The transverse-field Ising model on a 15-site fragment of the kagome lattice, at Γ = 1

With Pauli matrices on 15 sites, H = C − Γ Σ Xᵢ and C = Σ J ZᵢZⱼ over 20 bonds:
J = 2 on 2–4, 3–6, 10–11, 11–14, 12–13, 12–15
J = 1 on 1–3, 4–8, 5–6, 6–9, 10–14, 13–15
J = −1 on 3–5, 4–7, 6–7, 7–8, 7–9, 9–11, 9–12, 11–12
Bound the lowest energy E₀.

Bounds are rounded outwards (lower ones down, upper ones up), and the values g(b) are rounded down before they are summed. Errors come from the printed bounds.

C is least, −18, in 18 configurations, such as {2,3,5,8,9,11,12} down, which frustrates 7–8, 7–9, 10–14, 13–15. So −18 − 15×1 = −33 ≤ E₀ ≤ −18. Give each site half of its bonds' energy, of size at most ½Σ|J|. Xᵢ anticommutes with that, so E₀ ≥ −√(1² + 0.5²) − 3×√(1² + 1²) − 4×√(1² + 1.5²) − 4×√(1² + 2²) − √(1² + 2.5²) − 2×√(1² + 3²) ≥ −30.534. That ignores frustration. Sharing out only 0.5C, and bounding the rest by C's minimum, E₀ ≥ −0.5×18 − √(1² + 0.25²) − 3×√(1² + 0.5²) − 4×√(1² + 0.75²) − 4×√(1² + 1²) − √(1² + 1.25²) − 2×√(1² + 1.5²) ≥ −29.249.

No off-diagonal element is positive, so E₀ ≥ min Hψ/ψ over configurations, for any ψ > 0 (Barta). Take ψ = r^(C/2) with r = 0.715. If flipping site i raises C by 2bᵢ, then Hψ/ψ = Σ g(bᵢ) with g(b) = −b/2 − 0.715ᵇ, which is at least −3.134 at b = 6, −2.687 at 5, −2.262 at 4, −1.866 at 3, −1.512 at 2, −1.215 at 1, −1 at 0, −0.899 at −1, −0.957 at −2, −1.236 at −3, −1.827 at −4, −2.852 at −5, −4.485 at −6. The worst configuration at 8 of the 21 values of C:
C | configurations | down spins of the worst | Hψ/ψ
−18 | 18 | {2,3,5,8,9,11,12} | 2g(6) + g(5) + 2g(4) + 3g(2) + 5g(1) + 2g(0) ≥ −26.09
−16 | 90 | {1,2,3,5,8,9,11,12} | 2g(6) + g(5) + g(4) + 4g(2) + 4g(1) + 2g(0) + g(−1) ≥ −25.024
−14 | 246 | {3,5,9,11,12} | 2g(6) + g(5) + g(4) + 3g(2) + 5g(1) + g(0) + 2g(−2) ≥ −24.742
−6 | 2912 | {2,3,5,8,9,11} | g(5) + 3g(4) + 2g(2) + 3g(1) + 3g(0) + 2g(−3) + g(−6) ≥ −26.099
−4 | 3728 | {2,3,5,8,9,10,11} | g(5) + 2g(4) + g(3) + 2g(2) + g(1) + 4g(0) + g(−1) + 2g(−3) + g(−6) ≥ −25.172
2 | 3836 | {1,4,6,7,10,11,14} | g(5) + 2g(4) + 2g(2) + g(1) + 3g(0) + 4g(−3) + g(−4) + g(−6) ≥ −25.706
10 | 1104 | {1,6,7,10,11,14} | g(5) + g(4) + g(2) + g(1) + g(0) + 3g(−2) + 4g(−3) + 2g(−4) + g(−6) ≥ −24.63
22 | 12 | {7,10,11,14} | g(0) + g(−1) + 4g(−2) + 4g(−3) + 3g(−4) + g(−5) + g(−6) ≥ −23.489
The other 13 values of C give at least −25.014, so Barta's bound is E₀ ≥ −26.099.

The eigenvector certifies −23.29976 ≤ E₀ ≤ −23.29975. It has mean X ≈ 0.57, and weight ≈ 0.31 on the 18 minima of C. Optimized Barta and Rayleigh bounds, with sizes counted after symmetry, and errors from that upper end relative to the 5.29975 that it gains below −18:
  log ψ ∝ C (1 parameter): −26.088 (53%) and −22.644 (12%)
  a weight per bond (15 parameters, 0.6 s): −24.193 (17%) and −22.952 (6.6%)
  + ZᵢZⱼ at distance 2 (31 parameters, 1 s): −23.786 (9.2%) and −23.191 (2.1%)
  + all ZᵢZⱼ (59 parameters, 1 s): −23.694 (7.4%) and −23.231 (1.3%)
  + any function of each bᵢ (71 parameters, 10 s): −23.459 (3.0%) and −23.272 (0.52%)
Minimizing ⟨H⟩ subject only to ⟨O†O⟩ ≥ 0 needs no enumeration. It gives −24.032 (14%; 188 moments) with O spanned by 1 and single Paulis, −23.946 (12%; 415 moments) with bond ZZ too and −23.351 (0.97%; 2555 moments, 5 s) with all bond strings.

The two simple lower bounds at other fields, each retuned, with wC shared out among the sites and the rest bounded by C's minimum:
Γ | w | anticommutation ≥ | r | Barta ≥ | E₀ ≤
0.25 | 0.15 | −20.83 | 0.55 | −19.49 | −18.62
3 | 1 | −52.76 | 0.859 | −50.61 | −47.97
10 | 1 | −152.60 | 0.9519 | −151.92 | −150.92